Rotational levels of ⁸⁹Y¹⁹F up to J = 80

For the ¹Σ⁺ state of ⁸⁹Y¹⁹F, let ρ = r/(1.944 Å) > 0 be the scaled bond length and z = 1 − 1/ρ. At rotational quantum number J, in cm⁻¹,

H_J = 0.285(−d²/dρ² + J(J + 1)/ρ²) + V, V = 345900z² − 372000z³ − 392000z⁴ − 6000z⁵ + 13000000z⁶.

The constant B = 0.285 belongs to the reduced mass 15.653 u. V was fitted to CCSD(T)/def2-TZVPP energies from 1.73 to 2.26 Å (rms error 2 cm⁻¹ about its unrounded minimum) and made to keep a single well outside that range; the rounded numbers define H_J.

Bound the lowest eigenvalue E(J) for J ≤ 80, and the rotational constant B₀ = 0.285⟨1/ρ²⟩ of the J = 0 state. All claims are about this model, not about experiment.

Bounds, including the coefficients of linear ones, the range of B₀'s percentage change and any figure marked "at least", are rounded outwards (lower ones down, upper ones up). Gaps and percentages come from the printed numbers.

By Sturm's theorem V ≥ 275470z² for all z < 1. The right side is Kratzer's potential, 275470/ρ² − 550940/ρ + 275470. Its 1/ρ² term joins the centrifugal one, leaving a Coulomb problem at any J. With g = 275470/0.285 = 966561.404 and n = ½ + √(g + (J + ½)²),

E(J) ≥ 275470·(1 − g/n²).

At J = 0, n = 983.638675 and E ≥ 280.0; at J = 80, n = 986.928737 and E ≥ 2111.7. The curve 276000(z − 0.0004)² − 1, also under V and with its own g = 968421.053, gives a lower bound β on the next level when n is raised by 1.

Trial functions ρ^p exp(−bρ) have rational moments. For J = 0 take p = 1101.8 and b = 1100, so that (2203.6 − k)⟨zᵏ⁺¹⟩ = (3.6 − 2k)⟨zᵏ⟩ + k⟨zᵏ⁻¹⟩ and ⟨z⟩ = 0.00163, ⟨z²⟩ = 0.000455196, ⟨z³⟩ = 1.40×10⁻⁶, ⟨z⁴⟩ = 6.19×10⁻⁷, ⟨z⁵⟩ = 1.31×10⁻⁹ and ⟨z⁶⟩ = 1.40×10⁻⁹. The kinetic energy is 0.285·1100²/2202.6 = 156.565 and ⟨V⟩ = 157.452 − 0.521 − 0.243 − 8×10⁻⁶ + 0.018. The sum ε, rounded up below, is an upper bound, and with the variance σ² Temple's lower bound is ε − σ²/(β − ε).

J | Kratzer's bound | p | b | ε | σ² | β | Temple's bound
0 | 280.0 | 1101.8 | 1100 | 313.28 | 77.4 | 837.8 | 313.12
20 | 399.5 | 1099.2 | 1097 | 432.60 | 78.2 | 956.8 | 432.44
40 | 745.9 | 1098.3 | 1095 | 778.72 | 78.3 | 1301.9 | 778.56
60 | 1317.6 | 1095.1 | 1090 | 1350.27 | 79.7 | 1871.4 | 1350.11
80 | 2111.7 | 1092.7 | 1085 | 2144.96 | 79.9 | 2662.5 | 2144.80

At J = 80 the gap between the bounds, relative to the rotational energy 1832, is 1.8% with Kratzer's curve (200 ms) and 0.0087% with Temple's (50 ms, given β). Mixing in the powers ρ^(p−2) to ρ^(p+2) gives [2144.912388, 2144.912439], or 2.8×10⁻⁶% (3 ms, given β, p and b), and with ρ^(p−4) to ρ^(p+4) the gap is 5.5×10⁻⁸% (5 ms). Those nine functions give 313.229403 ≤ E(0) ≤ 313.229404, 432.549025 ≤ E(20) ≤ 432.549026, 778.673081 ≤ E(40) ≤ 778.673082, 1350.222506 ≤ E(60) ≤ 1350.222507 and 2144.912431 ≤ E(80) ≤ 2144.912432.

H_J is linear in λ = J(J + 1), so E is a minimum of linear functions and concave in λ. It lies above the chord from λ = 0 to 6480, and below the line given by the J = 0 trial function, whose ⟨1/ρ²⟩ is 2200²/(2203.6·2202.6). For all 81 values of J at once,

313.229 + 0.282667λ ≤ E(J) ≤ 313.28 + 0.284199λ.

At J = 40 (λ = 1640) this reads 776.80288 ≤ E ≤ 779.36636. The chord loses 1.9 there, against 33 for Kratzer's curve.

B₀ is the slope at λ = 0, so it lies between the slopes of the chords on either side. The operator is just as well defined for the unphysical λ = ±¼. Thirteen functions give E ≥ 313.158354710 at λ = −¼, E ≤ 313.229403027 at 0 and E ≥ 313.300451312 at ¼, so 0.28419314 ≤ B₀ ≤ 0.28419327. Zero-point motion thus changes the rotational constant of ⁸⁹Y¹⁹F by −0.2832% to −0.2830%. Dunham's first-order estimate, with ω = 2√(0.285·345900) and a₁ = −372000/345900 − 2, is B + 3B²(1 + a₁)/ω = 0.28419463, too high by at least 1.3×10⁻⁶.

Concavity also makes the rigid rotor E(0) + B₀λ an upper bound. Its certified excess, beside the usual centrifugal estimate (0.285²/345900)λ², is:

J | excess | estimate
20 | [0.041495, 0.041553] | 0.0414226
40 | [0.63307, 0.63329] | 0.63158
60 | [3.15378, 3.15427] | 3.14558
80 | [9.88851, 9.88937] | 9.8603

At J = 80 the estimate is too low by at least 0.028.

Gaps and ratios use the printed bounds unless stated. Intermediate decimals and uncertified values are each rounded from full precision.